The scattering length of the potential e^(−r) (1 − e^(−r))³ in the s wave, bounded by its Born series

In the continuum in three dimensions, H = −∇² + g v(r) (ħ = 1, mass ½), with v(r) = e^(−r) (1 − e^(−r))³. At zero energy and ℓ = 0 the radial function R approaches 1 − a/r. How tightly do N Born terms confine a at g = −2 and g = 4, and what changes with v multiplied by e^(−r)?

Bounds are rounded outwards (lower ones down, upper ones up), as is the limit on the eigenvalues x, but coefficients in formulas go to the nearest. Percentages, except shares of μ, come from the printed numbers.

Expand r R = Σ(−g)ⁿfₙ from the free solution f₀ = r. Later orders are bounded and solve −fₙ₊₁″ = v fₙ with fₙ₊₁(0) = 0. Then a = m₀g − m₁g² + m₂g³ − …, with mₙ = fₙ₊₁(∞).

v f₀ = r e^(−r) − 3r e^(−2r) + 3r e^(−3r) − r e^(−4r)
f₁ = 415/288 − (2 + r)e^(−r) + (3/4 + 3r/4)e^(−2r) − (2/9 + r/3)e^(−3r) + (1/32 + r/16)e^(−4r)
m₀ = 415/288 ≈ 1.440972
m₁ ≈ 0.5400648, m₂ ≈ 0.2142887, m₃ ≈ 0.08554180, m₄ ≈ 0.03417378, m₅ ≈ 0.01365378

These are moments of a positive measure μ on the eigenvalues x of the Birman–Schwinger kernel K = √v (−∇²)⁻¹ √v, and a = ∫ g dμ/(1 + gx). Here Tr K = 25/48 ≈ 0.52083 and Tr K² = 922081/5644800 ≈ 0.16335, which exceeds each x², so 0 < x < 1/2.4. For g > −2.4, Jensen's inequality for dμ shows that (415g/288)/(1 + 0.374792g) is below a for repulsion and above it for attraction. For x dμ it gives a ≤ 415g/288 − 0.540065g²/(1 + 0.396783g). For (1 − 2.4x)dμ, whose mean is (m₁ − 2.4m₂)/(m₀ − 2.4m₁) ≈ 0.177963, it gives a ≥ 0.252784g/(1 + 0.177963g) + 1.18819g/(1 + 5g/12). With m₀m₂ − m₁² ≈ 0.017114, m₀m₃ − m₁m₂ ≈ 0.0075336 and m₁m₃ − m₂² ≈ 0.00027849, the two-point Gauss rule sharpens the first formula to (415g/288 + 0.0942531g²)/(1 + 0.440201g + 0.0162728g²). Decimals are shown rounded, while these formulas, the Born sums and the bounds use unrounded ones. The tables use such rules for N moments, fixing nodes at the ends of the range as needed (Radau, Lobatto), and gaps are relative to a as found by direct integration.

At g = −2 the sector has no bound state, since 2 < 2.4:
N | Born sum | lower | upper | gap
1 | −2.882 | −17.3 | −2.8 | 107%
2 | −5.042 | −15.9 | −11.5 | 32%
3 | −6.757 | −15.1 | −13.34 | 13%
4 | −8.125 | −14.14 | −13.5630 | 4.3%
5 | −9.219 | −13.592 | −13.56804 | 0.18%
6 | −10.09 | −13.56898 | −13.5682065 | 0.0057%
Direct integration (uncertified) gives −13.5682085, so the four-term sum misses by 40% and the Gauss rule by 0.038%.

At g = 4 the series diverges, its radius being below m₀/m₁ ≈ 2.668:
N | Born sum | lower | upper | gap
1 | 5.764 | 2.16 | 5.77 | 150%
2 | −2.877 | 2.30 | 2.53 | 9.6%
3 | 10.84 | 2.372 | 2.424 | 2.2%
4 | −11.06 | 2.40699 | 2.4159 | 0.37%
5 | 23.93 | 2.40721 | 2.407562 | 0.015%
6 | −31.99 | 2.40753056 | 2.407550 | 0.00081%
Direct integration (uncertified) gives 2.40753120, so the upper bound has 94% of the slack at N = 4.

With v multiplied by e^(−r):
v f₀ = r e^(−2r) − 3r e^(−3r) + 3r e^(−4r) − r e^(−5r)
f₁ = 3799/36000 − (1/4 + r/4)e^(−2r) + (2/9 + r/3)e^(−3r) − (3/32 + 3r/16)e^(−4r) + (2/125 + r/25)e^(−5r)
m₀ = 3799/36000 ≈ 0.1055278
m₁ ≈ 0.005004582, m₂ ≈ 0.0002490721, m₃ ≈ 0.00001245598
Now Tr K = 77/1200 ≈ 0.064167, so 0 < x < 1/15.5. For g > −15.5, 0.0764359g/(1 + 0.0409191g) + 0.0290918g/(1 + 2g/31) ≤ a ≤ 3799g/36000 − 0.00500458g²/(1 + 0.0497688g). At g = −2 that is −0.233302 ≤ a ≤ −0.2332867, around the integrated −0.2332879206, a gap of 0.0066% instead of 13%. The Gauss rule (3799g/36000 + 0.000786670g²)/(1 + 0.0548789g + 0.000242344g²) gives a ≤ −0.2332879178. Numerically, the largest x is 1/19.98 instead of 1/2.503, and its share of μ 94% instead of 93%.